A wire network of five cells at flux 2/5 per square

1 1 · ·
1 1 2 3
4 2 2 2
5 2 2 ·

Equal digits mark the unit squares of one cell, and thin wires follow the cells' outlines. With f = 2/5 flux quanta per square, bound the lowest eigenvalue λ of (−i d/ds − a)², where a is the vector potential along a wire and junctions are Kirchhoff. In a superconductor, λ sets the Little–Parks shift of Tc.

Bounds are rounded outwards (lower ones down, upper ones up). Percentages come from the printed bounds.

From the picture's lower left corner, the junctions are at A(2, 3), B(3, 3), C(0, 2), D(1, 2), E(4, 2), F(0, 1), G(1, 1), H(1, 0). A ring of length P whose flux is δ from an integer costs at least (2πδ/P)². Share out each wire's kinetic energy among rings:

cells enclosed | wires | P | flux | level | share | share×level ≥
1 | AC AD CD | 8 | 8/5 | π²/100 | 1/3 | 0.0328
2 | AB AD BE′ DG EH GH | 12 | 12/5 | π²/225 | 1/2 | 0.0219
3 | BE BE′ | 4 | 2/5 | π²/25 | 1/6 | 0.0657
4 | CD CF DG FG | 4 | 2/5 | π²/25 | 1/6 | 0.0657
5 | FG FH GH | 4 | 2/5 | π²/25 | 1/6 | 0.0657
1, 2, 4 | AB AC BE′ CF EH FG GH | 16 | 22/5 | π²/400 | 1/3 | 0.0082
2, 3, 4, 5 | AB AD BE CD CF EH FH | 14 | 18/5 | 4π²/1225 | 1/6 | 0.0053

No wire's shares may exceed 1 in all, and each wire collects share×level from every ring through it. The phase θ is for later.

wire | cells beside it | ℓ | θ = 2πf∫x dy | share used | cost per probability
AB | 2 | 1 | 0 | 1 | 0.0219 + 0.0082 + 0.0053 = 0.0354
AC | 1 | 5 | 8π/5 | 2/3 | 0.0328 + 0.0082 = 0.0410
AD | 1, 2 | 2 | −8π/5 | 1 | 0.0328 + 0.0219 + 0.0053 = 0.0600
BE | 3 | 2 | −16π/5 | 1/3 | 0.0657 + 0.0053 = 0.0710
BE′ | 2, 3 | 2 | −12π/5 | 1 | 0.0219 + 0.0657 + 0.0082 = 0.0958
CD | 1, 4 | 1 | 0 | 2/3 | 0.0328 + 0.0657 + 0.0053 = 0.1038
CF | 4 | 1 | 0 | 2/3 | 0.0657 + 0.0082 + 0.0053 = 0.0792
DG | 2, 4 | 1 | −4π/5 | 2/3 | 0.0219 + 0.0657 = 0.0876
EH | 2 | 5 | −28π/5 | 1 | 0.0219 + 0.0082 + 0.0053 = 0.0354
FG | 4, 5 | 1 | 0 | 2/3 | 0.0657 + 0.0657 + 0.0082 = 0.1396
FH | 5 | 2 | 0 | 1/3 | 0.0657 + 0.0053 = 0.0710
GH | 2, 5 | 1 | −4π/5 | 1 | 0.0219 + 0.0657 + 0.0082 = 0.0958

The cheapest wire bounds the whole, so λ ≥ 0.0354, set by AB and EH. From above, London's trial state has constant modulus. If its phase winds (2, 3, 0, 0, 0) times around the cells, its loop currents 2πj obey Kirchhoff's equations, with lengths as resistances and winding − flux as the source:

8j₁ − 2j₂ − j₄ = 2 − 8/5
−2j₁ + 12j₂ − 2j₃ − j₄ − j₅ = 3 − 12/5
−2j₂ + 4j₃ = −2/5
−j₁ − j₂ + 4j₄ − j₅ = −2/5
−j₂ − j₄ + 4j₅ = −2/5

Thus j ≈ (0.0412, 0.0222, −0.0889, −0.1150, −0.1232), and Σj×(right side) ≈ 0.1606. Times 4π², over the total length 24, this gives λ ≤ 0.2642. The windings (2, 2, 0, 0, 1) give the next-lowest value, 0.2969.

Solving on each wire gives an exact count. The levels below k² number Σ⌊kℓ/π⌋ plus the negative pivots of the Hermitian matrix with diagonal Σ cot kℓ and off-diagonals −Σexp(iθ)/sin kℓ.

Here every kℓ is below π, so only the pivots count.

k | pivots, A to H | count
0.4054 | 2.79, 1.93, 3.19, 3.19, 0.896, 2.84, 2.85, 0.0071 | 0
0.4055 | 2.79, 1.92, 3.19, 3.19, 0.894, 2.84, 2.84, −0.0011 | 1

The count gives 0.164349 ≤ λ ≤ 0.164431. The rings reach 22% of that upper bound, and London's exceeds it by 61%.

The three methods at this and other fields:

flux f | rings' bound, best shares | λ | London's bound | windings
1/12 | 0.0246 | 0.0487 to 0.0488 | 0.0530 | (0, 1, 0, 0, 0)
1/6 | 0.0274 | 0.0551 to 0.0552 | 0.0604 | (1, 1, 0, 0, 0)
1/4 | 0.0351 | 0.0819 to 0.0820 | 0.102 | (1, 2, 0, 0, 0)
1/3 | 0.0263 | 0.136 to 0.137 | 0.242 | (2, 2, 0, 0, 0)
2/5 | 0.0374 | 0.164349 to 0.164431 | 0.265 | (2, 3, 0, 0, 0)
5/12 | 0.0476 | 0.165 to 0.166 | 0.271 | (2, 3, 0, 0, 0)
1/2 | 0.0550 | 0.131 to 0.132 | 0.278 | (2, 3, 0, 1, 0)